Temple's bound for Li₂H₅¹⁰⁺ as a piece of the body-centred cubic lattice

Nuclei 1–7, of charges 1, 1, 3, 3, 1, 1, 1, are fixed at (0,0,2), (0,2,2), (1,1,1), (1,1,3), (2,0,2), (2,2,0) and (2,2,4), in units of 1.2/√3. An electron in ℝ³, at distances r₁, …, r₇ from them, has H = −½Δ − 1/r₁ − 1/r₂ − 3/r₃ − 3/r₄ − 1/r₅ − 1/r₆ − 1/r₇ in atomic units. We enclose its ground energy E from a trial function's mean ⟨H⟩ and variance σ².

Bounds are rounded outwards (lower ones down, upper ones up), and gaps come from the printed numbers. Each basis's ⟨H⟩ and Eckart's numerator are rounded up, and ρ and Eckart's denominator down.

The point group C₂v makes the sites within {2,5}, {3,4} and {6,7} equivalent. The distances, which the sums use unrounded, are
site | to 1 | to 2 | to 3 | to 4 | to 5 | to 6 | to 7 | others' charge/distance, summed | ⟨H⟩ in its 1s orbital
1 | 0 | 1.39 | 1.2 | 1.2 | 1.39 | 2.4 | 2.4 | 7.28 | −6.54
2 | 1.39 | 0 | 1.2 | 1.2 | 1.96 | 1.96 | 1.96 | 7.25 | −6.56
3 | 1.2 | 1.2 | 0 | 1.39 | 1.2 | 1.2 | 2.30 | 5.93 | −10.4
6 | 2.4 | 1.96 | 1.2 | 2.30 | 1.96 | 0 | 2.77 | 5.60 | −5.48

The ground state has no node, so the group leaves it unchanged, and all trial functions below are invariant too. If ρ is at most the next level of that symmetry, then ⟨(H−E)(H−ρ)⟩ ≥ 0, so E ≥ ⟨H⟩ − σ²/(ρ − ⟨H⟩) once ⟨H⟩ < ρ. Birman–Schwinger with N Sturmian shells on each of the 7 sites and a bounded tail certifies these floors under the first three such levels:
N | lowest | second | third | time
2 | −16.2 | −10.2 | −9.62 | 20 ms
4 | −11.8 | −7.52 | −6.97 | 20 ms
6 | −11.2 | −7.06 | −6.58 | 70 ms
8 | −11.1 | −7.01 | −6.45 | 0.2 s
12 | −11.00 | −6.991 | −6.378 | 2.5 s
So take ρ = −7.

As a first trial function u, add up
4e^(−rᵢ²) + 10e^(−8rᵢ²) for i = 3,4;
−e^(−rᵢ²) for i = 6,7.
With T = −½Δ and V = T − H, normalized u has ⟨T⟩ = 3.12, ⟨V⟩ = 13.63, ‖Tu‖² = 37.6, 2⟨Tu,Vu⟩ = 141.3 and ⟨V²⟩ = 235.7. So ⟨H⟩ is in [−10.52, −10.51] and σ² = ‖Hu‖² − ⟨H⟩² ≈ 37.6 − 141.3 + 235.7 − 110.5, from unrounded integrals, is at most 21.5, which gives E ≥ −10.52 − 21.5/3.51 ≥ −16.7.

Now give each site Gaussians with exponents 0.2×2.5ʲ, j = 0–31 for s, 1–10 for p, 1–6 for d and 2–4 for f, and keep their combinations of that symmetry; the interval integrals take 15 s. Temple uses the Ritz vector, and Lehmann's bound is Temple's maximized over the basis, which grows in j or in angular momentum, whichever gives the smaller σ². The split is the percentage of σ² within 0.04 of a site, from 0.04 to 0.4, and beyond 0.4 (uncertified).
basis | size | ⟨H⟩ | σ² ≤ | split | Temple | Lehmann | its gap/(−E)
s, j≤3 | 16 | −10.44 | 19.0 | 36/52/12 | −16.0 | −13.2 | 25%
s, j≤6 | 28 | −10.82 | 14.3 | 82/13/5 | −14.6 | −12.6 | 16%
s, j≤10 | 44 | −10.835 | 3.54 | 75/5/20 | −11.76 | −11.60 | 7.0%
s, j≤15 | 64 | −10.835 | 1.15 | 26/13/61 | −11.14 | −11.10 | 2.4%
sp, j≤15 | 134 | −10.9510 | 0.374 | 72/4/24 | −11.046 | −11.038 | 0.79%
sp, j≤20 | 154 | −10.9510 | 0.137 | 22/12/66 | −10.986 | −10.977 | 0.24%
spd, j≤20 | 220 | −10.95790 | 0.0330 | 84/3/13 | −10.9663 | −10.9657 | 0.071%
spd, j≤25 | 240 | −10.95790 | 0.00832 | 36/13/51 | −10.9601 | −10.9597 | 0.016%
spdf, j≤25 | 282 | −10.958071 | 0.00308 | 90/3/7 | −10.95885 | −10.95883 | 0.0069%
spdf, j≤31 | 306 | −10.958071 | 0.000512 | 40/15/45 | −10.95821 | −10.95819 | 0.0011%
In the last row Temple's bound is 0.000512/3.96 ≈ 0.00013 under ⟨H⟩, and beats the Sturmian floor −11.00.

Raising the top exponent from 1.8×10⁹ to 4.3×10¹¹ divides σ² by 6.0 and lifts Temple's bound by 0.00064, while the unrounded ⟨H⟩ moves by less than 10⁻⁹. A missing cusp costs variance in proportion to (charge × ψ)² at the site. The best ψ has |ψ| = 0.19 at {1}, |ψ| = 0.18 at {2,5}, |ψ| = 1.9 at {3,4} and |ψ| = 0.047 at {6,7}, which, counting every site, predicts shares of <1%, <1%, 100% and <1%; within 0.04 of the sites, the row spdf, j≤25 has <1%, <1%, 100% and <1%. In the row s, j≤3, Lehmann's vector cuts Temple's error, measured from −10.958071, 2.2-fold although only 65% of it is the wanted state; 6% is the last row's second Ritz state, at −6.98.

Leaving out some of the 306 functions moves the two unrounded bounds as follows:
left out | ⟨H⟩ rises by | Lehmann falls by
j>10 | 5.1×10⁻⁵ | 0.21
exponents up to 0.5 | 9.6×10⁻⁶ | 2.5×10⁻⁵
p | 0.0075 | 0.024
d | 0.0032 | 0.0068
f | 0.00016 | 0.00078
those on {1} | 0.00059 | 0.0010
those on {2,5} | 0.0014 | 0.0085
those on {3,4} | 0.62 | 0.87
those on {6,7} | 0.00013 | 0.00047

With ρ = −10.2 from N = 2, Temple's last gap would be 0.00068 in place of 0.00013. Ignoring symmetry, ρ couldn't exceed the first excited level, about −9.967 (uncertified), which would widen the gap at least 3.9-fold. Lehmann's method with two levels under ρ = −6.38 gives E ≥ −10.95817. Its floor for the second level of this symmetry, with the second Ritz value, puts that level in [−6.9856, −6.9841], which is [3.9724, 3.9741] above E. By Eckart's inequality, at most (⟨H⟩ − E)/(ρ − E) ≤ 9.9×10⁻⁵/3.95 ≤ 2.6×10⁻⁵ of the last Ritz vector's squared norm lies outside the true state. Altogether −10.95817 ≤ E ≤ −10.958071.